Six-state clock model on the breathing kagome lattice, with J₁, J₂, J₃ and J₄

The infinite breathing kagome lattice has sites (0,0), (2,0), (0,2), repeated with periods (5,0) and (0,5), with metric R² = x² + xy + y². Each site has an angle φ that is a multiple of 60°, and H = Σ 2J cos(φᵢ − φⱼ), counting each pair once, with couplings labelled by symmetry class.

class | R² | example | pairs per site
1 | 4 | (0,0) to (2,0) | 1
2 | 9 | (−3,0) to (0,0) | 1
3 | 19 | (−3,0) to (0,2) | 2
4 | 25 | (0,0) to (5,0) | 2

Bound the ground-state energy per site, E₀, for (J₁, J₂, J₃, J₄) = (4, 2, 1, 1), (2, −2, 1, −1), (2, 1, −2, 2) and (3, −1, 1, 1).

With spatial averages C = ⟨2cos(φᵢ − φⱼ)⟩, the energy per site is E = J₁C₁ + J₂C₂ + 2J₃C₃ + 2J₄C₄. An inequality that holds in every state of a small cluster can be averaged over all the cluster's symmetry images. That makes it a linear constraint on these moments in any configuration, periodic or not. Below, a, b, c, … are the values on a cluster's sites, in order, and brackets give the classes of their pairs. Each step adds a constraint that the last optimum violates, and minimizes E again. The steps were picked from a wider search, with the final certificate known.

For (4, 2, 1, 1), E = 4C₁ + 2C₂ + 2C₃ + 2C₄. Term by term, E ≥ −20 at the moments (C₁, C₂, C₃, C₄) = (−2, −2, −2, −2).
On the equilateral triangle a (0,0), b (2,0), c (0,2) [all pairs in class 1], with [ab] for 2cos(a − b), [ab] + [ac] + [bc] ≥ −3 in all 6³ states, so L₁ = 1 + C₁ ≥ 0. It was −1 at the last optimum; now linear programming gives E ≥ −16 at (−1, −2, −2, −2).
On the straight row a (−3,0), b (0,0), c (2,0) [bc in class 1; ab in 2; ac in 4], [ab] + 2[ac] + [bc] ≥ −4 in all 6³ states, so L₂ = 4 + C₁ + C₂ + 2C₄ ≥ 0. It was −3; now E ≥ −13 at (−1, −2, −2, −1/2).
On (5,0), (0,2), (2,5) [all pairs in class 3], [ab] + [ac] + [bc] ≥ −3 in all 6³ states, so L₃ = 1 + C₃ ≥ 0. It was −1; now E ≥ −11 at (−1, −2, −1, −1/2).
On (0,−3), (−3,0), (0,0) [all pairs in class 2], [ab] + [ac] + [bc] ≥ −3 in all 6³ states, so L₄ = 1 + C₂ ≥ 0. It was −1; now E ≥ −10 at (−1, −1, −1, −1).
On a (0,−3), b (−3,0), c (0,0), d (2,0), e (0,2), add these lines, whose means follow the arrows:
  2[de] + [cd] + [ce] → 4C₁
  2[ab] + [ac] + [bc] → 4C₂
  2([ad] + [be]) → 4C₃
  2([ae] + [bd]) → 4C₄
Over 6⁵ states the least sum is −8, so L₅ = 2 + C₁ + C₂ + C₃ + C₄ ≥ 0. It was −2; now E ≥ −6 at (−1, −1, −1, 1).
On the sites of L₅, add:
  8[de] + 6([cd] + [ce]) → 20C₁
  3([ac] + [bc]) + 2[ab] → 8C₂
  4([ad] + [be]) → 8C₃
  4([ae] + [bd]) → 8C₄
Over 6⁵ states the least sum is −24, so L₆ = 6 + 5C₁ + 2C₂ + 2C₃ + 2C₄ ≥ 0. It was −1; now E ≥ −16/3 at (−2/3, −1, −1, 2/3).
The certificate is E + 16/3 = (2/3)L₅ + (2/3)L₆, in which no term is negative. From above, a search of periodic cells suggests φ = 240° at (0,−3), (−3,0), (0,0); φ = 120° at (5,2), (2,5), (5,5); φ = 0° at (−5,−5), (7,−5), (−5,7); φ = 300° at (5,0), (7,0), (0,5), (7,5), (0,7), (5,7); φ = 180° at (−3,−5), (5,−5), (−5,−3), (5,−3), (−5,5), (−3,5); otherwise φ = 60°, with periods (15,0), (0,15) (27-site cell). Per cell 2cos(φᵢ − φⱼ) sums to −18 over 27, 0 over 27, −36 over 54 and −36 over 54 pairs, and the moments are (−2/3, 0, −2/3, −2/3), so E₀ = −16/3.
Relative to the ordering energy (a uniformly random configuration’s energy minus this one’s), 16/3, the gap went 275%, 200%, 144%, 106%, 88%, 13%, 0, and dropping one constraint reopens it to 17% (L₅) or 13% (L₆). The simpler choice of φ = 300° at (2,5); φ = 180° at (5,−3); φ = 60° at (0,0); φ = 240° at (2,0), (5,0), (0,5); φ = 120° at (0,−3), (−3,0), (−3,5); otherwise φ = 0°, with periods (10,0), (0,10) (12-site cell) has moments (−3/4, 3/4, −1/8, −3/2), so the certificate's nonzero terms are L₅ = 3/8 and L₆ = 1/2, and it lies (2/3)·(3/8) + (2/3)·(1/2) = 7/12 above the lower bound.

For (2, −2, 1, −1), E = 2C₁ − 2C₂ + 2C₃ − 2C₄. With L₁ to L₆, E ≥ −12 at (−1, 2, −1, 2).
On the sites of L₂, −2[ab] − [ac] + [bc] ≥ −4 in all 6³ states, so L₇ = 4 + C₁ − 2C₂ − C₄ ≥ 0. It was −3; now E ≥ −9 at (−1, 1/2, −1, 2).
On the sites of L₂, −[ab] − 2[ac] + [bc] ≥ −4 in all 6³ states, so L₈ = 4 + C₁ − C₂ − 2C₄ ≥ 0. It was −3/2; now E ≥ −8 at (−1, 1, −1, 1).
On a (0,−3), b (−5,0), c (−3,0), d (0,0), e (2,0), add:
  8([bc] + [de]) → 16C₁
  −6([ac] + [ad]) − 16[cd] → −28C₂
  11([ab] + [ae]) → 22C₃
  −15([bd] + [ce]) → −30C₄
Over 6⁵ states the least sum is −80, so L₉ = 40 + 8C₁ − 14C₂ + 11C₃ − 15C₄ ≥ 0. It was −8; now E ≥ −7 at (−1, 3/2, −1, 0).
On the sites of L₅, add:
  4([cd] + [ce] + [de]) → 12C₁
  −([ac] + [bc]) − 3[ab] → −5C₂
  −2([ae] + [bd]) → −4C₄
Over 6⁵ states the least sum is −18, so L₁₀ = 18 + 12C₁ − 5C₂ − 4C₄ ≥ 0. It was −3/2; now E ≥ −1022/149 at (−125/149, 234/149, −1, 3/149).
On the sites of L₅, add:
  4([cd] + [ce]) + 2[de] → 10C₁
  −([ac] + [bc]) − 13[ab] → −15C₂
  4([ad] + [be]) → 8C₃
  −5([ae] + [bd]) → −10C₄
Over 6⁵ states the least sum is −38, so L₁₁ = 38 + 10C₁ − 15C₂ + 8C₃ − 10C₄ ≥ 0. It was −320/149; now E ≥ −514/75 at (−67/75, 86/75, −1, 29/75).
The certificate is E + 514/75 = (302/375)L₃ + (8/75)L₉ + (7/75)L₁₀ + (1/375)L₁₁. Take φ = 300° where x − y ≡ 2 mod 5; φ = 180° for 3; otherwise φ = 60° (3-site cell). Per cell 2cos(φᵢ − φⱼ) sums to −3 over 3, −3 over 3, −6 over 6 and 12 over 6 pairs, and the moments are (−1, −1, −1, 2), so −514/75 ≤ E₀ ≤ −6. The gap, (8/75)·5 + (7/75)·3 + (1/375)·15 = 64/75, comes from L₉ = 5, L₁₀ = 3 and L₁₁ = 15. The search did not close it.
Relative to the ordering energy, 6, the gap went 100%, 50%, 33%, 17%, 14%, 14%, and dropping one constraint widens it to 21% (L₃), 24% (L₉) or 16% (L₁₀). Dropping another loses only 0.095% (L₁₁) of that energy.

For (2, 1, −2, 2), E = 2C₁ + C₂ − 4C₃ + 4C₄. With L₁ to L₁₁, E ≥ −17 at (−1, 1, 2, −2).
On (0,−3), (−5,0), (0,0) [ac in 2; ab in 3; bc in 4], −2[ab] − [ac] + [bc] ≥ −4 in all 6³ states, so L₁₂ = 4 − C₂ − 2C₃ + C₄ ≥ 0. It was −3; now E ≥ −15 at (−1, −1, 2, −1).
The certificate is E + 15 = (1/3)L₁ + (5/3)L₂ + (2/3)L₁₂ + (8/3)(2 − C₃). Take φ = 240° where x − y ≡ 0, 7, 8 mod 15; φ = 120° for 5, 12, 13; otherwise φ = 0° (9-site cell). Per cell 2cos(φᵢ − φⱼ) sums to −9 over 9, −9 over 9, 36 over 18 and −18 over 18 pairs, which matches the optimum, so E₀ = −15.
Relative to the ordering energy, 15, the gap went 13%, 0, and dropping one constraint reopens it to 0.61% (L₁), 7.4% (L₂) or 13% (L₁₂). For general couplings the multipliers are (3J₁ − J₂ − 2J₄)/3 on L₁, (J₂ + 2J₄)/3 on L₂, (2J₄ − 2J₂)/3 on L₁₂ and (4J₂ − 6J₃ − 4J₄)/3 on (2 − C₃). Varying J₂ alone, the proof holds for −1 ≤ J₂ ≤ 2.

For (3, −1, 1, 1), E = 3C₁ − C₂ + 2C₃ + 2C₄. With L₁ to L₁₂, E ≥ −52/5 at (−4/5, 2, −1, −2).
On (0,0), (5,0), (0,2) [ac in 1; bc in 3; ab in 4], 2[ab] + [ac] + [bc] ≥ −4 in all 6³ states, so L₁₃ = 4 + C₁ + C₃ + 2C₄ ≥ 0. It was −9/5; now E ≥ −9 at (−1, 2, −1, −1).
The certificate is E + 9 = 2L₁ + L₃ + L₁₃ + (2 − C₂). Take φ = 240° where x − y ≡ 0 mod 3; φ = 120° for 2; otherwise φ = 0° (9-site cell). Per cell 2cos(φᵢ − φⱼ) sums to −9 over 9, 18 over 9, −18 over 18 and −18 over 18 pairs, which matches the optimum, so E₀ = −9.
Relative to the ordering energy, 9, the gap went 16%, 0, and dropping one constraint reopens it to 0.54% (L₃) or 16% (L₁₃). Dropping just L₁ costs nothing. For general couplings the multipliers are J₁ − J₄ on L₁, 2J₃ − J₄ on L₃, J₄ on L₁₃ and −J₂ on (2 − C₂). Varying J₄ alone, the proof holds for 0 ≤ J₄ ≤ 2.

The searches whose results were kept took 0.4 s.